The 3sσ level of FB¹³⁺ at R = 1 bohr

An electron in ℝ³ has H = −½Δ − 9/r_A − 5/r_B in atomic units, with A and B fixed 1 apart. In ξ = r_A+r_B and η = r_B−r_A, 3sσ has axial angular momentum m = 0, 2 nodes in ξ and no node in η. We enclose the 3sσ eigenvalue E.

Bounds are rounded outwards (lower ones down, upper ones up). Gaps and percentages come from the printed numbers, unless stated otherwise.

At R = 0 the level is the 3s state of charge 14, at −98/9. At large R, 3sσ becomes A's n = 3 parabolic state with n₁ = 2, n₂ = 0, at −9/2.

With E = −2p², 2r_Ar_B(H−E) splits into
X = −∂(ξ²−1)∂ + p²(ξ²−1) − 14ξ on ξ > 1 and Y = −∂(1−η²)∂ + p²(1−η²) − 4η on |η| < 1.
Let α be X's third eigenvalue, and β Y's lowest. Both grow with p, and they cancel at the p of 3sσ. So any p and λ with α ≥ λ ≥ −β prove E ≥ −2p², and the reverse inequalities prove the reverse.

For a lower bound take p = 1.89 and λ = 0.32, and put ν = 14/2p = 100/27 and x = 3.78(ξ−1). Expand in Laguerre functions, f = e^(−x/2) Σ cₖLₖ(x). X is the diagonal 7.56(k+1/2) − ν(ν−1) − 14, plus D†D with D = x d/dx + x/2 − 73/27. D†D is a sum of squares that link neighbouring k. Dropping the squares that reach k ≥ 4 can only lower X − 0.32. It leaves a diagonal tail ≥ 9.68 and this form, exact in the proof and rounded here:
−20.55c₀² − 12.99c₁² − 5.434c₂² + 2.126c₃² + (2.704c₀ + c₁)² + (1.704c₁ + 2c₂)² + (0.7037c₂ + 3c₃)².
Gaussian elimination, here and below on the exact form, gives the pivots −13.2 (c₀), −8.54 (c₁), 0.421 (c₂), 0.544 (c₃). Each negative one counts an eigenvalue under λ, and with 2 negative pivots, α ≥ 0.32.

On series Σ (2l+1)uₗPₗ(η) of Legendre polynomials, Y + 0.32 has the form Σ [(2l+1)(l²+l−3.68)uₗ² + 4(l+1)(uₗ−uₗ₊₁)² + 3.5721(l+1)(l+2)(uₗ−uₗ₊₂)²/(2l+3)]. Dropping the squares that reach l ≥ 4 leaves a tail ≥ 16.32 and this symmetric 4×4 band matrix:
l | diagonal | to l+1 | to l+2 | pivot
0 | 2.701 | −4 | −2.381 | 2.70
1 | 11.25 | −8 | −4.287 | 5.32
2 | 33.98 | −12 | – | 6.93
3 | 74.53 | – | – | 5.70
With no negative pivot, β ≥ −0.32 and E ≥ −2(1.89)² ≥ −7.15.

For an upper bound keep every square, but set the coefficients with k ≥ 4 or l ≥ 4 to zero, which can only raise α and β. At p = 1.875, λ = 0.1 and ν = 56/15, X − 0.1 gives
−20.55c₀² − 13.05c₁² − 5.554c₂² + 1.946c₃² + (2.733c₀ + c₁)² + (1.733c₁ + 2c₂)² + (0.7333c₂ + 3c₃)² + (−0.2667c₃)²,
with pivots −13.1 (c₀), −8.48 (c₁), 0.401 (c₂), −1.06 (c₃), so α < 0.1. Y + 0.1 gives Σ [(2l+1)(l²+l−3.9)uₗ² + 4(l+1)(uₗ−uₗ₊₁)² + 3.515625(l+1)(l+2)(uₗ−uₗ₊₂)²/(2l+3)], which is about −0.31 at (u₀, u₁, u₂, u₃) = (13, 7, 2, 1). So β < −0.1 and E < −7.03.

Keeping N Laguerre and L Legendre terms, and tuning p, gives these bounds on E. The spreads are the distances between the two bounds on α, and on β, at the true p.
N | L | α spread | β spread | lower | upper | gap/(−E) | time
0 | 0 | – | – | −11.3 | none | – | 6 ms
4 | 2 | 0.002 | 3 | −8.19 | −6.82 | 19% | 10 ms
4 | 4 | 0.002 | 0.2 | −7.133 | −7.072 | 0.86% | 6 ms
4 | 6 | 0.002 | 0.0005 | −7.0770 | −7.0757 | 0.018% | 8 ms
5 | 8 | 9×10⁻⁵ | 4×10⁻⁷ | −7.076395 | −7.076358 | 0.00052% | 6 ms
6 | 8 | 6×10⁻⁶ | 4×10⁻⁷ | −7.0763794 | −7.0763768 | 3.7×10⁻⁵% | 7 ms
8 | 8 | 6×10⁻⁸ | 4×10⁻⁷ | −7.07637824 | −7.07637806 | 2.5×10⁻⁶% | 10 ms
The first row, with no squares, solves 10p + 7/p − 49/p² = 18. With long cuts but one whole group of squares omitted, the bound is −9.09 without D†D (28% too low), −7.74 without p²(1−η²) (9.4% too low) and −7.73 without 4(1−η) (9.2% too low).

Uncertified, the eigenfunctions of X and Y for 3sσ have ⟨ξ⟩ = 2.151, ⟨ξ²⟩ = 5.813, ⟨η⟩ = 0.741 and ⟨η²⟩ = 0.614. So ⟨1/r_A⟩ = 2(2.151 + 0.741)/(5.813 − 0.614) = 1.11, ⟨1/r_B⟩ = 2(2.151 − 0.741)/(5.813 − 0.614) = 0.542. Their unrounded values give ⟨−½Δ⟩ = 5.65 and, by the virial theorem, dE/dR = 1.4.

Changing the number of ξ nodes from 2, cuts that reach a gap of 0.01% before rounding give:
level | ξ, η nodes | p | N | L | E
1sσ | 0, 0 | 4.8 | 2 | 9 | [−45.512, −45.509]
2sσ | 1, 0 | 2.6 | 4 | 7 | [−13.866, −13.864]
3sσ | 2, 0 | 1.9 | 5 | 6 | [−7.0766, −7.0763]
4sσ | 3, 0 | 1.5 | 6 | 6 | [−4.3491, −4.3489]
5sσ | 4, 0 | 1.2 | 9 | 5 | [−2.9544, −2.9541]
Written as −196/(2(n−δ)²), their midpoints have the quantum defects δ ≈ −0.467, −0.659, −0.721, −0.747 and −0.760.